A donor in a prolate valley and a magnetic field

The masses along x, y and z are 1, 1 and 20. In effective atomic units H = ½(p_x + A_x)² + ½(p_y + A_y)² + 0.025p_z² − 1/r, with A = 0.1(−y, x, 0) for a field B = 0.2. Enclose E, the lowest level with L_z = m = −1 and even parity under z → −z, in the 3D continuum.

Bounds are rounded outwards (lower ones down, upper ones up), and each ε up to which W ≥ 0 is proved is rounded down. Gaps and percentages come from the printed numbers.

Without the attraction the spectrum starts at E₀ = 0.1, the lowest Landau level.

Lowering every inverse mass to 0.05 and dropping the harmonic term leaves a Coulomb level with n = 2, so E ≥ −1/(2·0.05·2²) − 0.1 ≥ −2.6000. The kinetic energy contains 0.025(p_x² + p_y² + p_z²) and 0.475(p_x² + p_y²). Each can take part of the charge, as a Coulomb problem in 3 and 2 dimensions with n ≥ 2 and 3/2. Shares in the ratio 0.2 : 2.1375 give E ≥ −1/4.675 − 0.1 ≥ −0.3140. From above, the trial function r e^(−λr) with nℓ = 2p has ⟨H⟩ = 0.405λ² − 0.5λ − 0.1 + 0.03/λ², and λ = 0.78 gives E ≤ −0.1942.

To prove E ≥ ε, show that H − ε has no negative eigenvalue. For a share t of the kinetic energy, write H − ε = [t(p² + λ²)/2 − 1/r] + W. The bracket is diagonal in the Sturmians, which are Coulomb functions with the common exponent λ and ⟨1/r⟩ = 1. Its entries are tλn − 1, with n = radial nodes + ℓ + 1, so only the first few are negative. W is a sum of squares ‖Xψ‖². Projecting each Xψ on a few Sturmians can only lower it, and leaves a finite matrix (Bazley–Fox).

Take t = 0.05, λ = 5.7 and ε = −0.7223, so that W = 0.475|p_x − ip_y − 0.1i(x − iy)|² + 0.00025(x² + y²) + 0.00005 in this sector, where |X|² means X†X. Drop the last term, which is positive. Let c₁ to c₈ be ψ's coefficients on (nℓ) = 2p, 3p, 4p, 4f, 5p, 5f, 6p, 6f. The bracket is nonnegative on all others, and on these it gives
  −0.43c₁² − 0.145c₂² + 0.14c₃² + 0.14c₄² + 0.425c₅² + 0.425c₆² + 0.71c₇² + 0.71c₈².
Projected on n ≤ 4, the term in |p_x − ip_y − 0.1i(x − iy)|² adds
  4.059(c₁ + 0.3892c₂ − 0.3187c₃ + 0.3934c₄ − 0.1741c₅ + 0.1400c₆ + 0.001388c₇ − 9.087e-4 c₈)²
  + 3.928(c₂ + 0.02475c₃ − 0.006080c₄ − 0.4696c₅ + 0.3777c₆ + 0.003699c₇ − 0.002421c₈)².
The term in x² + y² adds
  1.620e-5(c₁ − 1.500c₂ + 0.9487c₃ − 0.5164c₄ − 0.2236c₅ + 0.1826c₆)²
  + 2.835e-5(c₂ − 1.897c₃ + 0.2951c₄ + 1.342c₅ − 0.5738c₆ − 0.3381c₇ + 0.2213c₈)²
  + 1.485e-5(c₃ − 1.607c₅ + 0.6803c₇)²
  + 1.697e-5(c₄ − 0.9321c₆ + 0.2727c₈)²
  + 2.148e-6(c₅ − 0.7559c₇)²
  + 9.940e-6(c₆ − 0.4714c₈)².
The sum has the diagonal 3.63, 4.40, 0.555, 0.768, 1.41, 1.06, 0.710, 0.710. Eliminating c₈ down to c₁ gives the pivots 0.710, 0.710, 1.06, 0.820, 0.711, 0.217, 0.767, 0.029. With no negative pivots, E ≥ −0.7223.

Now every square is projected on n ≤ N + 1 and ℓ ≤ max ℓ + 1. The upper bound is Rayleigh–Ritz's on n ≤ N, with its own λ, and both are checked in interval arithmetic.
N | max ℓ | functions | λ | t | lower | upper | gap/binding | seconds, given λ
2 | 1 | 1 | 6.5 | 0.049 | −1.05 | −0.193 | 2.6 | 0.1
3 | 2 | 2 | 5.5 | 0.049 | −0.73 | −0.196 | 1.6 | 0.09
4 | 3 | 4 | 4.5 | 0.049 | −0.44 | −0.218 | 0.67 | 0.09
6 | 5 | 9 | 4 | 0.046 | −0.287 | −0.2266 | 0.18 | 0.1
8 | 7 | 16 | 3 | 0.049 | −0.2344 | −0.2290 | 0.016 | 0.1
11 | 10 | 30 | 2.5 | 0.049 | −0.23091 | −0.23016 | 0.0023 | 0.2
15 | 14 | 56 | 3 | 0.049 | −0.230608 | −0.230548 | 1.8e-4 | 0.1
21 | 18 | 108 | 4 | 0.04 | −0.2305896 | −0.2305851 | 1.4e-5 | 0.2
29 | 22 | 198 | 4 | 0.04 | −0.23058841 | −0.23058805 | 1.1e-6 | 0.2
41 | 28 | 378 | 6 | 0.018 | −0.230588311 | −0.230588300 | 3.3e-8 | 0.8
The binding energy obeys 0.330588300 ≤ E₀ − E ≤ 0.330588311, and relative gaps use its lower end. The earlier lower bounds fall short of the best upper one by 717% (heaviest mass), 25% (split charge) and 149% (the worked projection).

At N = 21 and ε = −0.2305896, W = 0.48|p_x − ip_y − 0.1i(x − iy)|² + 0.0002(x² + y²) + 0.005p_z² + 0.0025896. Without the term in |p_x − ip_y − 0.1i(x − iy)|², the bound is −2.9; without x² + y², the bound is −0.2324; without p_z², the bound is −0.2344.

Keeping only the lowest angular momenta, at N = 21 and the same λ, with t searched afresh:
max ℓ | its weight in ψ at N = 41 (uncertified) | lower | upper
1 | 0.7711 | −8.6 | −0.19
3 | 0.1756 | −0.306 | −0.219
5 | 0.0409 | −0.2370 | −0.2267
7 | 0.0095 | −0.23159 | −0.2293
9 | 0.0022 | −0.23081 | −0.23018

At N = 21 and λ = 4, a small t leaves more Sturmians with tλn < 1, and a large t makes W ≥ 0 fail sooner:
t | 1/(tλ) | W ≥ 0 is proved up to ε = | lower
0.004 | 62.5 | 0.0672 | none found
0.01 | 25.0 | 0.0180 | none found
0.02 | 12.5 | −0.0640 | −0.2305900
0.04 | 6.25 | −0.2280 | −0.2305896
0.044 | 5.68 | −0.2608 | −0.2609

The best Ritz function's moments (uncertified), with the first trial's in brackets, are ⟨1/r⟩ ≈ 0.439 (0.390), ⟨x² + y²⟩ ≈ 8.91 (9.86), ⟨z²⟩ ≈ 0.377 (2.47), ⟨p_x² + p_y²⟩ ≈ 0.493 (0.487) and ⟨p_z²⟩ ≈ 0.698 (0.122).

Other levels, bounded the same way:
sector | level | lower | upper | level − E ≥ | ≤
m = 0, even in z | 1 | −1.04724 | −1.04720 | −0.81666 | −0.81661
m = 0, odd in z | 1 | −0.50350 | −0.50349 | −0.27292 | −0.27290
m = −1, odd in z | 1 | −0.16577 | −0.16575 | 0.06481 | 0.06484

The sector's lowest level of H + gp_z² is concave in g, and its slope is the mean ⟨p_z²⟩. So the chords between lower bounds at ±g and E ≤ −0.230588300 enclose that mean.
g | lower at g | lower at −g | mean ≥ | ≤
0.007 | −0.226108579 | −0.236035121 | 0.63 | 0.78
0.0008 | −0.230035613 | −0.231153286 | 0.690 | 0.707
0.00008 | −0.230532500 | −0.230644246 | 0.6975 | 0.6994